Casimir inequalities for a spin-½ Heisenberg strip with five sites, one pentagon and one pendant spin per cell

Each cell n ∈ ℤ has spins aₙ, bₙ, cₙ, dₙ and fₙ of length ½ (ħ = 1), and

H = Σₙ [2 (aₙ·bₙ + fₙ·aₙ₊₁ + cₙ·dₙ) − aₙ·cₙ − cₙ·aₙ₊₁ − bₙ·fₙ].

Bound the ground-state energy per cell, e, in exact rationals by adding angular momenta.

Bounds and percentage ranges are rounded outwards (lower ends down, upper ends up), but a fraction's decimal after ≈ is rounded to the nearest. The gap and percentages come from the printed bounds.

Averaged over n, let x = ⟨aₙ·bₙ + fₙ·aₙ₊₁⟩/2, y = ⟨aₙ·cₙ + cₙ·aₙ₊₁⟩/2, z = ⟨bₙ·fₙ⟩ and u = ⟨cₙ·dₙ⟩, so that e = 4x − 2y − z + 2u. A block here is two groups of spins, with one coupling inside each and one between them. The pairs in a group of total length A add up to [A(A + 1) − Σs(s + 1)]/2, and groups of lengths A ≥ B have a scalar product in [−B(A + 1), AB]. A block's lowest level, averaged over its images under the lattice's symmetries, is a linear inequality on the means, and a linear program combines these.

Single bonds give x ≥ −3/4, y ≤ 1/4, z ≤ 1/4 and u ≥ −3/4, so e ≥ −3 − 1/2 − 1/4 − 3/2 = −21/4 = −5.25.

Blocks of three spins:
- a₂·(f₁ + b₂) ≥ −½×(1 + 1), so x ≥ −1/2 (the last optimum had −3/4).
Then e = 4x − 2y − z + 2u ≥ −2 − 1/2 − 1/4 − 3/2 = −17/4 = −4.25. An optimal point is x = −1/2, y = 1/4, z = 1/4, u = −3/4. Such blocks of four, five or six gain nothing in x, y, z and u alone.

All two-group blocks of up to six among seven consecutive spins (ordered a₁, b₁, c₁, d₁, f₁, a₂, …), with 19 unknowns, stay at −17/4.

From above, take products of blocks in which two groups at full length are coupled to their least total spin. The projection theorem gives the moments, and a bond between blocks has their product. Periods of 1 and 2 cells were searched.
- Single spins, repeated every cell: point a₁, c₁ up and b₁, d₁, f₁ down. Then x = −1/4, y = 1/4, z = 1/4 and u = −1/4, so e ≤ −9/4 = −2.25.
- Pairs, repeated every two cells: couple c₁ with d₁ to a singlet, so that ⟨c₁·d₁⟩ = −3/4; likewise a₂ with b₂; likewise c₂ with d₂; likewise f₂ with a₃; point b₁, f₁ up. Then x = (2×0 − 2×3/4)/4 = −3/8, y = 0, z = (1/4 + 0)/2 = 1/8 and u = −3/4, so e ≤ −25/8 = −3.125.
- Up to five spins, repeated every cell: couple c₁ with d₁ to a singlet, so that ⟨c₁·d₁⟩ = −3/4; couple f₁ + b₂ (spin 1) with a₂ to total spin ½, pointing up, so that, for example, ⟨f₁·a₂⟩ = −1/2, ⟨fᶻ₁⟩ = 1/3 and ⟨aᶻ₂⟩ = −1/6. Then x = −1/2, y = 0, z = 1/9 and u = −3/4, so e ≤ −65/18 ≈ −3.6111.

Numerically, locally translation-invariant density matrices on 11 spins certify e ≥ −3.7342 (0.9 s for the best cluster tried), and a matrix-product state of bond dimension 32 certifies e ≤ −3.7291 (0.9 s). The gap between the rational bounds −17/4 and −65/18 is 0.639, about 17% of |e| ≈ 3.7291. By the numerical bounds, the rational lower bound's own error is 80 to 82% of that gap.

The matrix-product state has x = −0.4855, y = 0.0862, z = 0.1652 and u = −0.7248 (uncertified). Its excess over −17/4 is the sum of each inequality's slack times its multiplier:

inequality | slack | multiplier | product
x ≥ −1/2 | 0.0145 | 4 | 0.0580
y ≤ 1/4 | 0.1638 | 2 | 0.3276
z ≤ 1/4 | 0.0848 | 1 | 0.0848
u ≥ −3/4 | 0.0252 | 2 | 0.0504

These products, from the rounded means, add up to 0.5208.